A moment hierarchy for spins 5/2 on a polyhedron of 12 triangles and 10 quadrilaterals

All 18 sites have spin s = 5/2. H = Σ J Sᵢ·Sⱼ over 38 bonds:
J = 1 on the path 1–2–…–18, 1–3, 1–8, 1–14, 2–4, 2–15, 3–6, 4–16, 5–7, 5–9, 5–11, 6–8, 7–9, 8–13, 10–12, 10–13, 11–16, 12–18, 14–17, 14–18, 15–17, 16–18
It has 1.0×10¹⁴ states and 8 site symmetries. Enclose its ground-state energy E₀.

Bounds, including those in the coupled state's steps, are rounded outwards (lower ones down, upper ones up). Gaps and percentages come from the printed bounds.

Luttinger–Tisza. As a matrix, J + diag(μ) ⪰ 0 for μ = 3.85 on {1,4,11,13}, 2.14 on {2,3,10,12}, 4.02 on {5,8,14,16}, 3.02 on {6,9,15,18} and 0.95 on {7,17}. Then H + ½Σ μSᵢ² is a sum of squares, and E₀ ≥ −½Σ μ s(s+1) = −½(4×3.85×8.75 + 4×2.14×8.75 + 4×4.02×8.75 + 4×3.02×8.75 + 2×0.95×8.75) ≥ −236.34. With s² instead, unentangled states have ⟨H⟩ ≥ −168.82.

Or split H into solvable pieces and their symmetry images, and add up the minima. S(A) sums the spins on the sites A:
  0.5 S₅·S(4,6,11) ≥ −0.5×(5/2)×(15/2 + 1) = −10.625 [8 images]
  0.25 S(1,2,3)² ≥ 0.25×(1/2)×(3/2) = 0.1875; likewise S(2,3,4)², S(10,11,12)² and S(10,12,13)²
  0.5 S₂·S(1,15) ≥ −0.5×(5/2)×(5 + 1) = −7.5 [8 images]
  0.25 S(5,6,7)² ≥ 0.25×(1/2)×(3/2) = 0.1875 [8 images]
Pairs in several pieces get their full J: 2×0.5 = 1 on 1–2, 1–8, 2–3, 2–15, 5–6, 5–7, 6–7 (and pairs equivalent by symmetry). Subtract the squares' s(s+1) terms, 9×8.75 = 78.75. So E₀ ≥ −8×10.625 + 4×0.1875 − 8×7.5 + 8×0.1875 − 78.75 = −221.5. Luttinger–Tisza's optimum would make 0.5 S₅·S(4,6,11) ≈ −12.6, below its minimum.

From above, couple spins of sizes a and b to c (a ⊗ b → c), step by step. In a coupled state Sᵢ acts as gᵢS(A) (projection theorem), with g = 1 at first. Joining A to B adds the energy K times the product S(A)·S(B), where K = Σ J gᵢgⱼ over the bonds between them:
  Align S(1,4,11) to 15/2: g = 1/3.
  Align S(2,12,14) to 15/2: g = 1/3.
  Align S(3,5,8,10) to 10: g = 1/4.
  Align S(6,9) to 5: g = 1/2.
  Align S(15,18) to 5: g = 1/2.
  S(15,18) with S₁₇, 5 ⊗ 5/2 → 11/2: product (35.75 − 30 − 8.75)/2 = −1.5, K = 2×1×(1/2) = 1, energy −1.5; g scales by (30 − 1.5)/35.75 = 114/143 and 29/143.
  S(6,9) with S₇, 5 ⊗ 5/2 → 9/2: product (24.75 − 30 − 8.75)/2 = −7, K = 2×1×(1/2) = 1, energy −7; g scales by (30 − 7)/24.75 = 92/99 and 7/99.
  S(1,4,11) with S(15,17,18), 15/2 ⊗ 11/2 → 13: product (182 − 63.75 − 35.75)/2 = 41.25, K = 0, energy 0; g scales by (63.75 + 41.25)/182 = 15/26 and 11/26.
  S(1,4,11,15,17,18) with S₁₆, 13 ⊗ 5/2 → 21/2: product (120.75 − 182 − 8.75)/2 = −35, K = 2×1×(5/26) + 2×1×(57/338) + 1×(29/338) = 21/26, energy −735/26; g scales by (182 − 35)/120.75 = 28/23 and −5/23.
  S(1,4,11,15,16,17,18) with S₁₃, 21/2 ⊗ 5/2 → 13: product (182 − 120.75 − 8.75)/2 = 26.25, K = 0, energy 0; g scales by (120.75 + 26.25)/182 = 21/26 and 5/26.
  S(1,4,11,13,15,16,17,18) with S(2,12,14), 13 ⊗ 15/2 → 11/2: product (35.75 − 182 − 63.75)/2 = −105, K = 4×1×(735/3887)×(1/3) + 2×1×(5/26)×(1/3) + 4×1×(8379/50531)×(1/3) + 1×(4263/50531)×(1/3) > 0.629540, energy < −66.101; g scales by (182 − 105)/35.75 = 28/13 and −15/13.
  S(1,2,4,11…18) with S(6,7,9), 11/2 ⊗ 9/2 → 10: product (110 − 35.75 − 24.75)/2 = 24.75, K = 0, energy 0; g scales by (35.75 + 24.75)/110 = 11/20 and 9/20.
  S(1,2,4,6,7,9,11…18) with S(3,5,8,10), 10 ⊗ 10 → 0: product (0 − 110 − 110)/2 = −110, K = 6×1×(11319/50531)×(1/4) + 2×1×(−11/52)×(1/4) + 6×1×(23/110)×(1/4) + 2×1×(7/220)×(1/4) + 2×1×(77/338)×(1/4) > 0.673683, energy < −74.105.
So E₀ ≤ −1.5 − 7 − 735/26 − 66.101 − 74.105 < −176.97, with S = 0.

Matrix-product states of spin 1 keeping 10, 30, 100 and 300 multiplets (110 s) certify E₀ ≤ −180.36, −183.13, −184.92 and −185.45. From below, minimize ⟨H⟩ over moments that obey ⟨O†O⟩ ≥ 0 for O in a growing span of operators, and two commutator conditions that any ground state meets. Quadratics are Sᵢ·Sⱼ, Sᵢ×Sⱼ and the symmetric traceless tensors SᵢᵃSⱼᵇ (also with i = j). Gaps are relative to the best trial energy, −185.45:
  the identity and the 18 spins, which is Luttinger–Tisza with the best μ (34 moments, <0.1 s): E₀ ≥ −235.94, gap 27%
  + quadratics on the 38 bonds (432 moments, 0.3 s): E₀ ≥ −187.78, gap 1.3%
  + quadratics on 96 pairs within distance 2 (1456 moments, 4 s): E₀ ≥ −187.08, gap 0.88%
  + quadratics on all 153 pairs (1782 moments, 9 s): E₀ ≥ −186.74, gap 0.70%
  + ⟨[H, Sᵢ·Sⱼ×Sₖ]⟩ = 0 (1782 moments, 7 s): E₀ ≥ −186.72, gap 0.68%
  + ⟨[O†, [H, O]]⟩ ≥ 0 (1782 moments, 22 s): E₀ ≥ −186.61, gap 0.63%
So −10.368 ≤ E₀/18 ≤ −10.302. Entanglement gains at least −168.82 + 185.45 = 16.63, and the enclosure's width, 1.16, is 7.0% of that.

The quadratics gain 49.2 in reaching −186.74. That bound falls to −191.09 (9% of the gain lost) without Sᵢ·Sⱼ, falls to −221.32 (70% of the gain lost) without Sᵢ×Sⱼ and barely changes without the tensors.

Uncertified mean ⟨Sᵢ·Sⱼ⟩ in the last relaxation (trial state in brackets), for 50 of the 153 pairs:
  distance 1: −6.25 (−6.35) on 8 pairs like 1–2, −6.64 (−6.59) on 8 pairs like 1–8, 3.92 (4.41) on 2 pairs like 2–3, −7.12 (−7.09) on 4 pairs like 2–15, −5.80 (−5.86) on 8 pairs like 5–6, −1.52 (−2.20) on 4 pairs like 5–7, −2.58 (−1.67) on 4 pairs like 6–7
  distance 2: 6.04 (6.06) on 2 pairs like 1–4
  distance 3: −5.88 (−5.89) on 8 pairs like 1–5
  distance 4: 5.75 (5.78) on 2 pairs like 1–11
The pieces' gap of 19% arises as the trial state's unrounded correlations give 0.5 S₅·S(4,6,11) ≈ −9.5 against −10.625, 0.25 S(1,2,3)² ≈ 2.4 against 0.1875, 0.5 S₂·S(1,15) ≈ −6.72 against −7.5 and 0.25 S(5,6,7)² ≈ 1.7 against 0.1875.

With ⟨H⟩ at most the trial energy, quadratics and commutators certify that in any ground state ⟨Sᵢ·Sⱼ⟩, averaged over the 2 pairs like 2–3, is in [1.57, 5.76], out of [−8.75, 6.25]. Likewise S(S+1) ≤ 12.9, so the total spin is at most 3.